A quantum dot of 17 unit cubes in three layers

Layer 1:
· · · ·
· A B ·
C · D ·

Layer 2:
· · E F
· G H I
J K L M

Layer 3:
· · · ·
· N O P
· Q · ·

Layers are stacked along z, with x to the right and y up the page. Bound the lowest eigenvalue λ of the continuum −∇² in the union of A to Q, with ψ = 0 on its surface. How is the kinetic energy shared between the directions?

Bounds, including the ranges in percent, are rounded outwards (lower ones down, upper ones up). Gaps and those ranges come from the printed bounds.

Enlarging the dot lowers λ, so the enclosing 4×3×3 box gives λ ≥ π²(1/16 + 1/9 + 1/9) ≥ 2.810. The ball of the same volume 17, with a radius just under 1.5951, lies lower too (Faber–Krahn), so λ ≥ π²/1.5951² ≥ 3.879. Along a wall-to-wall chord of length ℓ, the kinetic energy is at least π²/ℓ² per unit probability. Summed over the axis-parallel chords through a point, 1/ℓ² is 1/9 + 1/9 + 1/9 = 1/3 in H; 1/16 + 1/9 + 1/4 = 61/144 in L; 1/9 + 1/9 + 1/4 = 17/36 in G, I and N; 1/16 + 1/4 + 1/4 = 9/16 in K; 1/9 + 1/4 + 1/4 = 11/18 in B; 1/16 + 1/9 + 1 = 169/144 in M; and no less in A, C, D, E, F, J, O, P and Q. So λ ≥ π²/3 ≥ 3.289.

A plane section, which costs at least its own lowest level (certified separately), can replace two of the chords. Each cube then pays for its section and for the chord normal to it.

normal | sections and their lower bounds | a cheapest cube | λ ≥
x | BDEHLO 4.31; AGKNQ 4.69; FIMP 8.10; CJ 12.33 | L: 4.31 + π²/16 | 4.92
y | ABGHINOP 2.72; CDJKLMQ 7.11; EF 12.33 | H: 2.72 + π²/9 | 3.81
z | EFGHIJKLM 2.69; NOPQ 9.35; ABD 9.58; C 19.73 | G: 2.69 + π²/9 | 3.78

The inscribed 2×1×3 box ABGHNO gives λ ≤ 49π²/36 ≤ 13.44. A better trial state mixes the normalized ground states of four boxes, each extended by zero: u₁ on ABGHNO (2×1×3, level 13.44), u₂ on GHIKLM (3×2×1, level 13.44), u₃ on BDHL (1×2×2, level 14.81) and u₄ on GKNQ (1×2×2, level 14.81). Where they overlap, (∫uᵢuⱼ, ∫∇uᵢ·∇uⱼ) is (0.348, 1.63) for u₁u₂; (0.291, 1.77) for u₁u₃ and u₁u₄; (0.429, 2.60) for u₂u₃; (0.214, 1.30) for u₂u₄. These are rounded to the safe side, and ψ = 5u₁ + 5u₂ + 3u₃ + 2u₄ has ∫ψ² ≥ 112.1 and ∫|∇ψ|² ≤ 1138.53, so λ ≤ 10.16.

Hersch's method gives each shared face its own number p, and adds p∫ψ² over that face to the energy on one side and −p∫ψ² on the other, which changes nothing in total. Each cube then separates into intervals with these Robin coefficients at their ends (∞ at walls), and λ is at least the lowest cube's level. The table gives each interval's two coefficients and its ground state, with rounded constants and coordinates measured within the cube, and adds up the exact levels, each rounded down.

cube | x ends: ground state | y | z | level ≥
A | (∞, −1.4): sinh(1.14x) | (∞, ∞): sin(πy) | (∞, −1.5): sinh(1.29z) | −1.31 + 9.86 − 1.66 = 6.89
B | (1.4, ∞): sin(2.15(1−x)) | (0.9, ∞): sin(1.99(1−y)) | (∞, −1.5): sinh(1.29z) | 4.61 + 3.97 − 1.66 = 6.92
C | (∞, ∞): sin(πx) | (∞, ∞): sin(πy) | (∞, −3.6): sinh(3.59z) | 9.86 + 9.86 − 12.93 = 6.79
D | (∞, ∞): sin(πx) | (∞, −0.9): sin(0.542y) | (∞, −1.9): sinh(1.80z) | 9.86 + 0.29 − 3.24 = 6.91
E | (∞, 1.1): sin(2.06x) | (−2.7, ∞): sinh(2.67(1−y)) | (∞, ∞): sin(πz) | 4.24 − 7.16 + 9.86 = 6.94
F | (−1.1, ∞): sinh(0.553(1−x)) | (−1.8, ∞): sinh(1.68(1−y)) | (∞, ∞): sin(πz) | −0.31 − 2.82 + 9.86 = 6.73
G | (∞, −0.6): sin(1.05x) | (0.7, ∞): sin(1.92(1−y)) | (1.5, 1): cos(1.42z − 0.81) | 1.10 + 3.68 + 2.02 = 6.80
H | (0.6, 1.3): cos(1.25x − 0.45) | (1, 2.7): sin(1.60(1−y) + 0.53) | (1.5, 1.9): cos(1.61z − 0.75) | 1.56 + 2.54 + 2.60 = 6.70
I | (−1.3, ∞): sinh(0.978(1−x)) | (1.2, 1.8): cos(1.53y − 0.66) | (∞, 2.1): sin(2.31z) | −0.96 + 2.34 + 5.33 = 6.71
J | (∞, −3.1): sinh(3.09x) | (∞, ∞): sin(πy) | (3.6, ∞): sin(2.53(1−z)) | −9.54 + 9.86 + 6.39 = 6.71
K | (3.1, −0.4): sin(0.866x + 0.27) | (∞, −0.7): sin(0.921y) | (∞, 1.9): sin(2.27z) | 0.74 + 0.84 + 5.14 = 6.72
L | (0.4, 1.7): cos(1.25x − 0.31) | (∞, −1): y | (1.9, ∞): sin(2.27(1−z)) | 1.55 + 5.14 = 6.69
M | (−1.7, ∞): sinh(1.55(1−x)) | (∞, −1.2): sinh(0.790y) | (∞, ∞): sin(πz) | −2.42 − 0.63 + 9.86 = 6.81
N | (∞, 0.2): sin(1.69x) | (0.9, ∞): sin(1.99(1−y)) | (−1, ∞): (1−z) | 2.85 + 3.97 = 6.82
O | (−0.2, 0.5): cos(0.426x + 0.44) | (∞, ∞): sin(πy) | (−1.9, ∞): sinh(1.80(1−z)) | 0.18 + 9.86 − 3.24 = 6.80
P | (−0.5, ∞): sin(1.17(1−x)) | (∞, ∞): sin(πy) | (−2.1, ∞): sinh(2.03(1−z)) | 1.35 + 9.86 − 4.12 = 7.09
Q | (∞, ∞): sin(πx) | (∞, −0.9): sin(0.542y) | (−1.9, ∞): sinh(1.80(1−z)) | 9.86 + 0.29 − 3.24 = 6.91

Hence λ ≥ 6.69, set by L, which beats the planes' 4.92. Subdividing tightens this. Each row below uses the optimal p on its grid for the lower bound, and Rayleigh–Ritz with piecewise triquadratic functions for the upper one. Graded parts grow as 1:3:5 from both ends.

parts per side | numbers p | functions | lower | upper | gap/upper | time
1 | 24 | 49 | 6.78 | 8.15 | 17% | 10 ms
2 equal | 300 | 699 | 7.06 | 7.96 | 11% | 60 ms
4 equal | 2832 | 7063 | 7.40 | 7.86 | 5.9% | 0.8 s
4 graded | 2832 | 7063 | 7.52 | 7.83 | 4.0% | 0.7 s
6 graded | 10044 | 25619 | 7.65 | 7.81 | 2.0% | 7.5 s

Let T be the ground state's kinetic energy along one axis. Multiplying that term by t is the same as dividing lengths along the axis by √t, and the new level is at most 7.81 + (t − 1)T.

axis | t | lower | upper | hence
x | 0.64 | 6.78 | 7.06 | T ≤ 2.87
x | 1.44 | 8.27 | 8.59 | T ≥ 1.04
y | 0.64 | 6.34 | 6.59 | T ≤ 4.09
y | 1.44 | 8.66 | 9.00 | T ≥ 1.93
z | 0.64 | 6.35 | 6.59 | T ≤ 4.06
z | 1.44 | 8.60 | 8.95 | T ≥ 1.79

With 7.65 ≤ λ ≤ 7.81, T is 13% to 38% of λ along x (the best trial state has 24.3%), 24% to 54% of λ along y (the best trial state has 38.3%) and 22% to 54% of λ along z (the best trial state has 37.4%).